The lowest ⁴S level of S¹³⁺, by a homotopy in the repulsion

S¹³⁺ has three electrons around a clamped point nucleus of charge Z = 16. In the continuum, H = Σᵢ(pᵢ²/2 − 16/rᵢ) + Σᵢ<ⱼ 1/rᵢⱼ hartree. The sector ⁴S has spin 3/2, L = 0 and even parity, with multiplets at E₁ ≤ E₂ ≤ …. Enclose E₁, starting from the fact that E₃ and the levels below it are at least what they would be without repulsion.

Bounds on energies are rounded outwards (lower ones down, upper ones up). Gaps and distances come from the printed numbers.

In lengths 1/Z, H/Z² = H₀ + λV, where H₀ is hydrogenic, V is the repulsion and λ = 1/Z. As V ≥ 0, each level eₖ(λ) rises with λ, so a lower bound proved at one λ holds at all larger ones. Near λ = 0:
k | configuration | eₖ(0) | slope
1 | 93.8% 1s2s3s and 6.2% 1s2p3p | −49/72 ≥ −0.68056 | 0.3539
2 | 93.8% 1s2p3p and 6.2% 1s2s3s | −49/72 ≥ −0.68056 | 0.4242
3 | 97.4% 1s2s4s and 2.6% 1s2p4p | −21/32 ≥ −0.65625 | 0.2909

Temple's inequality needs a lower bound on e₂ above the trial energy. Here e₂(0) = e₁(0), which is useless at any Z. So we start higher, from ρ = e₃(0), and raise λ, if there's room, until the level beneath has nearly reached ρ. The Lehmann–Goerisch method, in ball arithmetic, then bounds all levels under ρ from below, and the best bound so far on the top one is the next ρ. The trial functions are sums of Gaussians exp(−Σ aᵢⱼ rᵢ·rⱼ), projected on ⁴S.

1. λ = 0.0567, with ρ = −0.65625 ≤ e₃. First order would put e₂ at −0.6565. With 280 Gaussians (41 s) the Ritz values are −0.66094 and −0.65725, and the lower bounds −0.66101 and −0.65796. The top Ritz value is 0.00100 below ρ, and the new bound on e₂ is 0.00071 below that.

So E₂ ≥ −0.65796Z² for every Z ≤ 17.6. The chain has kept 93% of the distance from e₂(0) to e₃(0). With this ρ, one vector of 240 Gaussians, reoptimized for each Z, gives the following, where gaps are relative to the upper bound's rise above e₁(0).
Z | e₁ ≤ | distance below ρ | e₁ ≥ | gap
15 (P¹²⁺) | −0.657591 | −0.000369 | no bound | –
16 (S¹³⁺) | −0.658989 | 0.001029 | −0.659061 | 0.33%
17 (Cl¹⁴⁺) | −0.660227 | 0.002267 | −0.660260 | 0.16%

For Z = 16, multiplying by 256 gives −168.7197 ≤ E₁ ≤ −168.7011 and E₂ − E₁ ≥ 0.26. The bare e₂(0) would have been 0.022 too low. No such chain can start above H₀'s continuum, which is no higher than −5/8 in this sector. To first order e₁ gets there at Z = 6.4.